Three-spin clusters in a Heisenberg magnet on a graph of nine sites and ten bonds

Site i has spin sᵢ and spin vector Sᵢ (ħ = 1). Enclose the lowest eigenvalue E₀ of
  (a) H = S₁·S₂ + S₁·S₃ + 2S₂·S₄ + S₃·S₄ + 2S₃·S₅ + 4S₄·S₆ + 4S₅·S₆ + 4S₆·S₇ + 2S₇·S₈ + 4S₈·S₉, with all spins 1/2
  (b) H = 4S₁·S₂ + 2S₁·S₃ − S₂·S₄ − S₃·S₄ − S₃·S₅ + 4S₄·S₆ + 2S₅·S₆ − S₆·S₇ − S₇·S₈ + 2S₈·S₉, with all spins 1/2

Bounds are rounded outwards (lower ones down, upper ones up). Percentages come from the rounded numbers as printed.

(a) Giving each term its own lowest eigenvalue, E₀ ≥ −75/4. On the doublets of three spins ½, the swaps 2Sᵢ·Sⱼ + ½ act as reflections in mirrors 60° apart. So a cluster with couplings u, v, w has the levels −(u + v + w)/4 ± R/2, with R² = u² + v² + w² − uv − uw − vw, and a quartet at (u + v + w)/4. Split H into these parts:
  S₁·S₂ + S₂·S₄ has R² = 1 + 1 − 1 = 1, minimum −1
  S₁·S₃ + S₃·S₄ has R² = 1, minimum −1
  S₂·S₄ + S₄·S₆ has R² = 1, minimum −1
  2S₃·S₅ + 2S₅·S₆ has R² = 4 + 4 − 4 = 4, minimum −2
  (1/2)S₄·S₆ + (1/2)S₅·S₆ has R² = 1/4 + 1/4 − 1/4 = 1/4, minimum −1/2
  (5/2)S₄·S₆ + (5/2)S₆·S₇ has R² = 25/4 + 25/4 − 25/4 = 25/4, minimum −5/2
  (3/2)S₅·S₆ + (3/2)S₆·S₇ has R² = 9/4 + 9/4 − 9/4 = 9/4, minimum −3/2
  2S₇·S₈ + 4S₈·S₉ has R² = 4 + 16 − 8 = 12, minimum −3/2 − √3
The shared terms add up: 1 + 1 = 2 for S₂·S₄; 1 + 1/2 + 5/2 = 4 for S₄·S₆; 2 + 1/2 + 3/2 = 4 for S₅·S₆; 5/2 + 3/2 = 4 for S₆·S₇. So E₀ ≥ −11 − √3 ≥ −12.7321.

For an upper bound, take 2a − b − c, where a = (2,4)(3,5)(6,7)(8,9), b = (2,7)(3,4)(5,6)(8,9), c = (2,5)(3,7)(4,6)(8,9) are products of singlets (↑↓ − ↓↑)/√2, with the free spin up. Between two of them, Sᵢ·Sⱼ is −3/4 or 3/4 times the overlap if their bonds link i to j in an odd or even number of steps, and otherwise 0. So
  ⟨a|H|a⟩ = (3/4)(−2 − 2 − 4 − 4) = −9
  ⟨a|b⟩ = −1/4, ⟨a|H|b⟩ = (−3/16)(−2 − 1 − 2 − 4 − 4 − 4 − 4) = 63/16
  ⟨a|c⟩ = −1/4, ⟨a|H|c⟩ = (−3/16)(−2 − 1 − 2 − 4 − 4 − 4 − 4) = 63/16
  ⟨b|H|b⟩ = (3/4)(−1 − 4 − 4) = −27/4
  ⟨b|c⟩ = 1/4, ⟨b|H|c⟩ = (3/16)(−2 − 1 − 2 − 4 − 4 − 4 − 4) = −63/16
  ⟨c|H|c⟩ = (3/4)(−4 − 4) = −6
and ⟨H⟩ = [4·(−9) − 4·(63/16) − 4·(63/16) − 27/4 + 2·(−63/16) − 6]/[4 − 4·(−1/4) − 4·(−1/4) + 1 + 2·(1/4) + 1] = −705/68 ≤ −10.3676.

Hence −12.7321 ≤ E₀ ≤ −10.3676, a gap of 23% of the trial energy's depth below the spectrum's mean (at 0). Numerically (uncertified) E₀ ≈ −11.0344, so the lower bound has 72% of the slack.

(b) Term by term, E₀ ≥ −47/4. Split H into these parts:
  −S₃·S₅ ≥ −1/4
  (10/3)S₁·S₂ + 2S₁·S₃ has R² = 100/9 + 4 − 20/3 = 76/9, minimum −4/3 − √19/3
  (2/3)S₁·S₂ − S₂·S₄ has R² = 4/9 + 1 + 2/3 = 19/9, minimum 1/12 − √19/6
  −S₃·S₄ + (1/2)S₄·S₆ has R² = 1 + 1/4 + 1/2 = 7/4, minimum 1/8 − √7/4
  3S₄·S₆ + 2S₅·S₆ has R² = 9 + 4 − 6 = 7, minimum −5/4 − √7/2
  (1/2)S₄·S₆ − S₆·S₇ has R² = 1/4 + 1 + 1/2 = 7/4, minimum 1/8 − √7/4
  −S₇·S₈ + 2S₈·S₉ has R² = 1 + 4 + 2 = 7, minimum −1/4 − √7/2
Here 10/3 + 2/3 = 4 for S₁·S₂; 1/2 + 3 + 1/2 = 4 for S₄·S₆. So E₀ ≥ −11/4 − 3√7/2 − √19/2 ≥ −8.8981.

For an upper bound, take 4a + 3b + 4c + 2d, where a = (1,2)(3,7)(4,6)(8,9), b = (1,2)(4,7)(5,6)(8,9), c = (1,2)(4,6)(5,7)(8,9), d = (1,3)(4,6)(5,7)(8,9). So
  ⟨a|H|a⟩ = (3/4)(−4 − 4 − 2) = −15/2
  ⟨a|b⟩ = 1/4, ⟨a|H|b⟩ = (3/16)(−4 − 1 − 1 − 4 − 2 − 1 − 2) = −45/16
  ⟨a|c⟩ = 1/2, ⟨a|H|c⟩ = (3/8)(−4 − 1 − 4 − 2) = −33/8
  ⟨a|d⟩ = 1/4, ⟨a|H|d⟩ = (3/16)(−4 − 2 − 1 − 4 − 2) = −39/16
  ⟨b|H|b⟩ = (3/4)(−4 − 2 − 2) = −6
  ⟨b|c⟩ = 1/2, ⟨b|H|c⟩ = (3/8)(−4 − 4 − 2 − 1 − 2) = −39/8
  ⟨b|d⟩ = 1/4, ⟨b|H|d⟩ = (3/16)(−4 − 2 − 4 − 2 − 1 − 2) = −45/16
  ⟨c|H|c⟩ = (3/4)(−4 − 4 − 2) = −15/2
  ⟨c|d⟩ = 1/2, ⟨c|H|d⟩ = (3/8)(−4 − 2 − 4 − 2) = −9/2
  ⟨d|H|d⟩ = (3/4)(−2 − 4 − 2) = −6
and ⟨H⟩ = [16·(−15/2) + 24·(−45/16) + 32·(−33/8) + 16·(−39/16) + 9·(−6) + 24·(−39/8) + 12·(−45/16) + 16·(−15/2) + 16·(−9/2) + 4·(−6)]/[16 + 24·(1/4) + 32·(1/2) + 16·(1/4) + 9 + 24·(1/2) + 12·(1/4) + 16 + 16·(1/2) + 4] = −3117/376 ≤ −8.2898.

Hence −8.8981 ≤ E₀ ≤ −8.2898, a gap of 7.3% of the trial energy's depth below the spectrum's mean (at 0). Numerically E₀ ≈ −8.6061, so the upper bound has 52% of the slack.